Solvable potentials from below for a quartic-plus-sextic potential on the line

(a) A particle on the line has H = −d²/dx² + V with V = x⁶/2 + x⁴/2 (ħ²/2m = 1). E₀ < E₁ < … are its levels among even states. Bound the first levels from below, each by its own solvable potential, and enclose the spacing E₁ − E₀.
(b) As in (a), with V = x⁶/2 + 2x⁴.
(c) As in (a), with V = x⁶/2 + 9x⁴.

Bounds are rounded outwards (lower ones down, upper ones up). Percentages and bounds on E₁ − E₀ come from the rounded numbers as printed.

(a) By symmetry all formulas are written for x > 0.

By the min–max principle, V ≥ V₀ + C everywhere puts each level at least C above the matching level of V₀. The best V₀ can differ for each n.

Level n = 0. The harmonic potential V₀ = x² has levels eₙ = 4n + 1. Since
  V − V₀ + 1/3 = x⁶/2 + x⁴/2 − x² + 1/3 = (1/2)x²(x² − 1/2)² + (x² − 9/16)² + 13/768 ≥ 0
min–max gives E₀ ≥ 1 − 1/3 = 2/3.

Level n = 1. The harmonic potential V₀ = 4x² has levels eₙ = 2(4n + 1). Since
  V − V₀ + 88/27 = x⁶/2 + x⁴/2 − 4x² + 88/27 = (x² − 4/3)²(x²/2 + 11/6) ≥ 0
min–max gives E₁ ≥ 10 − 88/27 = 182/27.

Level n = 2. The harmonic potential V₀ = 25x²/4 has levels eₙ = (5/2)(4n + 1). Since
  V − V₀ + 27/4 = x⁶/2 + x⁴/2 − 25x²/4 + 27/4 = (x² − 7/4)²(x²/2 + 69/32) + (3/32)(x² − 5/4)² ≥ 0
min–max gives E₂ ≥ 45/2 − 27/4 = 63/4.

Upper bounds. The eigenvalues of H on any two-dimensional subspace, its Ritz values, lie above E₀ and E₁ in turn. Take φ = e^(−5x²/4) and the orthogonal χ = (x² − 1/5)φ. Matrix elements are taken as (g, Hh) = ∫(g′h′ + Vgh). Averaging over the normalized φ², ⟨xⁿ⁺²⟩/⟨xⁿ⟩ = (n + 1)/5, so ⟨x²⟩ = 1/5, ⟨x⁴⟩ = 3/25, ⟨x⁶⟩ = 3/25, ⟨x⁸⟩ = 21/125 and ⟨x¹⁰⟩ = 189/625. Then
  (φ, Hφ) = ⟨x⁶/2 + x⁴/2 + 25x²/4⟩ = 3/50 + 3/50 + 5/4 = 137/100
  (φ, Hχ) = ⟨x⁸/2 + 2x⁶/5 + 123x⁴/20 − 25x²/4⟩ = 21/250 + 6/125 + 369/500 − 5/4 = −19/50
  (χ, Hχ) = ⟨x¹⁰/2 + 3x⁸/10 + 607x⁶/100 − 312x⁴/25 + 25x²/4⟩ = 189/1250 + 63/1250 + 1821/2500 − 936/625 + 5/4 = 853/1250
  ‖χ‖² = ⟨x⁴ − 2x²/5 + 1/25⟩ = 3/25 − 2/25 + 1/25 = 2/25
The Ritz values solve (E − 137/100)(E − 853/100) = 361/200, so E₀ ≤ 99/20 − √((179/50)² + 361/200) < 1.13 and E₁ ≤ 99/20 + √((179/50)² + 361/200) < 8.78.

So 0.66 ≤ E₀ ≤ 1.13 and 6.74 ≤ E₁ ≤ 8.78, which gives 5.61 ≤ E₁ − E₀ ≤ 8.12. Numerically (not certified) the levels are 1.117, 8.500 and 19.853, so the lower bounds 0.66, 6.74 and 15.75 miss by 6.2%, 24% and 56% of the first spacing.

(b) Level n = 0. The harmonic potential V₀ = 9x²/4 has levels eₙ = (3/2)(4n + 1). Since
  V − V₀ + 5/8 = x⁶/2 + 2x⁴ − 9x²/4 + 5/8 = (x² − 1/2)²(x²/2 + 5/2) + x²/8 ≥ 0
min–max gives E₀ ≥ 3/2 − 5/8 = 7/8.

Level n = 1. The harmonic potential V₀ = 25x²/4 has levels eₙ = (5/2)(4n + 1). Since
  V − V₀ + 19/5 = x⁶/2 + 2x⁴ − 25x²/4 + 19/5 = (1/2)x²(x² − 1)² + 3(x² − 9/8)² + 1/320 ≥ 0
min–max gives E₁ ≥ 25/2 − 19/5 = 87/10.

Level n = 2. The harmonic potential V₀ = 9x² has levels eₙ = 3(4n + 1). Since
  V − V₀ + 59/8 = x⁶/2 + 2x⁴ − 9x² + 59/8 = (x² − 3/2)²(x²/2 + 47/16) + (9/16)(x² − 7/6)² ≥ 0
min–max gives E₂ ≥ 27 − 59/8 = 157/8.

Upper bounds. Take φ = e^(−3x²/2) and the orthogonal χ = (x² − 1/6)φ. Averaging over the normalized φ², ⟨xⁿ⁺²⟩/⟨xⁿ⟩ = (n + 1)/6, so ⟨x²⟩ = 1/6, ⟨x⁴⟩ = 1/12, ⟨x⁶⟩ = 5/72, ⟨x⁸⟩ = 35/432 and ⟨x¹⁰⟩ = 35/288. Then
  (φ, Hφ) = ⟨x⁶/2 + 2x⁴ + 9x²⟩ = 5/144 + 1/6 + 3/2 = 245/144
  (φ, Hχ) = ⟨x⁸/2 + 23x⁶/12 + 26x⁴/3 − 15x²/2⟩ = 35/864 + 115/864 + 13/18 − 5/4 = −17/48
  (χ, Hχ) = ⟨x¹⁰/2 + 11x⁸/6 + 601x⁶/72 − 269x⁴/18 + 25x²/4⟩ = 35/576 + 385/2592 + 3005/5184 − 269/216 + 25/24 = 1517/2592
  ‖χ‖² = ⟨x⁴ − x²/3 + 1/36⟩ = 1/12 − 1/18 + 1/36 = 1/18
The Ritz values solve (E − 245/144)(E − 1517/144) = 289/128, so E₀ ≤ 881/144 − √((53/12)² + 289/128) < 1.46 and E₁ ≤ 881/144 + √((53/12)² + 289/128) < 10.79.

So 0.87 ≤ E₀ ≤ 1.46 and 8.70 ≤ E₁ ≤ 10.79, which gives 7.24 ≤ E₁ − E₀ ≤ 9.92. Numerically (not certified) the levels are 1.446, 10.527 and 23.774, so the lower bounds 0.87, 8.70 and 19.62 miss by 6.3%, 20% and 46% of the first spacing.

(c) Level n = 0. The harmonic potential V₀ = 4x² has levels eₙ = 2(4n + 1). Since
  V − V₀ + 1/2 = x⁶/2 + 9x⁴ − 4x² + 1/2 = 8(x² − 1/4)² + x⁶/2 + x⁴ ≥ 0
min–max gives E₀ ≥ 2 − 1/2 = 3/2.

Level n = 1. The harmonic potential V₀ = 16x² has levels eₙ = 4(4n + 1). Since
  V − V₀ + 41/6 = x⁶/2 + 9x⁴ − 16x² + 41/6 = (1/2)x²(x² − 1)² + 10(x² − 33/40)² + 13/480 ≥ 0
min–max gives E₁ ≥ 20 − 41/6 = 79/6.

Level n = 2. With the same comparison to V₀ = 16x², min–max gives E₂ ≥ 36 − 41/6 = 175/6.

Upper bounds. Take φ = e^(−2x²) and the orthogonal χ = (x² − 1/8)φ. Averaging over the normalized φ², ⟨xⁿ⁺²⟩/⟨xⁿ⟩ = (n + 1)/8, so ⟨x²⟩ = 1/8, ⟨x⁴⟩ = 3/64, ⟨x⁶⟩ = 15/512, ⟨x⁸⟩ = 105/4096 and ⟨x¹⁰⟩ = 945/32768. Then
  (φ, Hφ) = ⟨x⁶/2 + 9x⁴ + 16x²⟩ = 15/1024 + 27/64 + 2 = 2495/1024
  (φ, Hχ) = ⟨x⁸/2 + 143x⁶/16 + 119x⁴/8 − 10x²⟩ = 105/8192 + 2145/8192 + 357/512 − 5/4 = −1139/4096
  (χ, Hχ) = ⟨x¹⁰/2 + 71x⁸/8 + 1761x⁶/128 − 1271x⁴/64 + 25x²/4⟩ = 945/65536 + 7455/32768 + 26415/65536 − 3813/4096 + 25/32 = 16231/32768
  ‖χ‖² = ⟨x⁴ − x²/4 + 1/64⟩ = 3/64 − 1/32 + 1/64 = 1/32
The Ritz values solve (E − 2495/1024)(E − 16231/1024) = 1297321/524288, so E₀ ≤ 9363/1024 − √((1717/256)² + 1297321/524288) < 2.26 and E₁ ≤ 9363/1024 + √((1717/256)² + 1297321/524288) < 16.04.

So 1.50 ≤ E₀ ≤ 2.26 and 13.16 ≤ E₁ ≤ 16.04, which gives 10.90 ≤ E₁ − E₀ ≤ 14.54. Numerically (not certified) the levels are 2.234, 15.820 and 34.780, so the lower bounds 1.50, 13.16 and 29.16 miss by 5.4%, 20% and 41% of the first spacing.